Four pairs in 12 levels of a rectangular box, with repulsive pairing

A grain has 12 twofold levels at ε₁, …, ε₁₂ = 0, 1.2, 2.7, 3.7, 3.9, 5.6, 7, 7.2, 8.2, 9, 10.9, 11. With b_i† creating a pair in level i and n_i = b_i†b_i = 0 or 1, H = Σ 2ε_i n_i − Σ G_ij b_i†b_j, where G_ij = −0.5 for all i and j. Bound the lowest energy E of 8 electrons that are all paired (495 states).

After allowing for any numerical error, bounds are rounded outwards (lower ones down, upper ones up). Gaps come from the printed numbers.

The best single filling of four levels gives E ≤ 15.2 + 2 = 17.2. Second-order perturbation theory lowers that by 0.5²/0.4 + 0.5²/2.4 + 0.5²/3.8 + 0.5²/5.4 + … (32 terms) ≈ 1.445, to 15.755, which the bounds below show to be under E. ⟨H⟩ is linear in the positive matrix P_ij = ⟨b_i†b_j⟩ of trace 4, and a single pair's energies are ≥ 0.29, 2.73, 5.70, 7.55, …, so E ≥ 4·0.29 = 1.16. Yang's cap of 4·9/12 = 3 on P's eigenvalues gives E ≥ 3·0.29 + 1·2.73 ≥ 3.60.

Projected BCS gives E ≤ 16.6199 and diagonalization gives E ≤ 16.5219, a gain of 0.6781 on the single filling, and gaps are shares of that. Minimizing ⟨H⟩ under more and more conditions that every state obeys (⪰ 0 marks a Gram matrix) gives lower bounds:
(1) P ⪰ 0, ⟨n_i⟩ ≤ 1 and Σ⟨n_i⟩ = 4 (78 moments, 40 ms): E ≥ 15.1999, gap 195%. This optimum has |P(2,3)| = 0.44, above √((1 − ⟨n₂⟩)(1 − ⟨n₃⟩)) = √((1 − 1.00)(1 − 1.00)), which (2) forbids.
(2) Holes, ⟨b_i b_j†⟩ ⪰ 0 (78 moments, 30 ms): E ≥ 16.5183, gap 0.53%.
(3) Positive density matrices for all 66 sets of two levels (144 moments, 0.2 s): E ≥ 16.5183, no gain to these digits.
(4) ⟨n_i n_j⟩ ⪰ 0 and Σ_j ⟨n_i n_j⟩ = 4⟨n_i⟩ (144 moments, 0.2 s): E ≥ 16.5183, no gain to these digits. This optimum violates (5), with the eigenvalue −0.0065 at k = 5.
(5) The 24 matrices ⟨m b_i†b_j + (1 − m) b_j b_i†⟩ ⪰ 0, with m = n_k or 1 − n_k and i, j ≠ k (144 moments, 0.3 s): E ≥ 16.5197, gap 0.32%.
(6) Both halves of (5) separately, with Σ_(k≠i,j) ⟨n_k b_i†b_j⟩ = 3 P_ij for i ≠ j (804 moments, 0.7 s): E ≥ 16.5204, gap 0.22%.
At (5), dropping (2) gives 16.5065, (3) gives 16.5183 and (4) gives 16.5197.

Some of the moments at some of these optima (uncertified), beside the trial states':
optimum | (1) | (2) | (4) | (6) | projected BCS | diagonalization
⟨n₁⟩ | 1.00 | 1.00 | 1.00 | 1.00 | 0.99 | 1.00
⟨n₂⟩ | 1.00 | 0.99 | 0.99 | 0.99 | 0.99 | 0.99
⟨n₃⟩ | 1.00 | 0.99 | 0.99 | 0.99 | 0.98 | 0.99
⟨n₄⟩ | 1.00 | 0.80 | 0.80 | 0.79 | 0.97 | 0.79
⟨n₅⟩ | 0.00 | 0.20 | 0.20 | 0.21 | 0.04 | 0.21
⟨n₆⟩ | 0.00 | 0.01 | 0.01 | 0.01 | 0.01 | 0.01
⟨n₇⟩ | 0.00 | 0.004 | 0.004 | 0.004 | 0.005 | 0.004
⟨n₈⟩ | 0.00 | 0.004 | 0.004 | 0.004 | 0.004 | 0.004
⟨n₁₂⟩ | 0.00 | 0.001 | 0.001 | 0.001 | 0.001 | 0.001
P(4,1) | −0.44 | 0.01 | 0.01 | 0.01 | 0.01 | 0.01
P(4,3) | −0.44 | 0.03 | 0.03 | 0.03 | 0.02 | 0.03
P(4,5) | 0.00 | −0.40 | −0.40 | −0.40 | −0.13 | −0.40
P(4,6) | 0.00 | −0.04 | −0.04 | −0.04 | −0.07 | −0.04
P(4,12) | 0.00 | −0.01 | −0.01 | −0.01 | −0.03 | −0.01
P's top eigenvalue | 1.75 | 1.09 | 1.09 | 1.08 | 1.08 | 1.08

So E is 16.5204 to 16.5219, with the lower bound from step (6), whose own certificate isn't printed. Other sectors are bounded by separate runs of step (6) and of the trial states. With levels 4 and 5 blocked by single electrons (energy 3.7 + 3.9) and three pairs in the rest, the total is 16.5866 to 16.5872. Breaking that pair changes the energy by 0.0647 to 0.0668, against 0.2 without interaction. With levels 3 and 5 blocked by single electrons (energy 2.7 + 3.9) and three pairs in the rest, the total is 17.5603 to 17.5610. Breaking that pair changes the energy by 1.0384 to 1.0406, against 1.2 without interaction.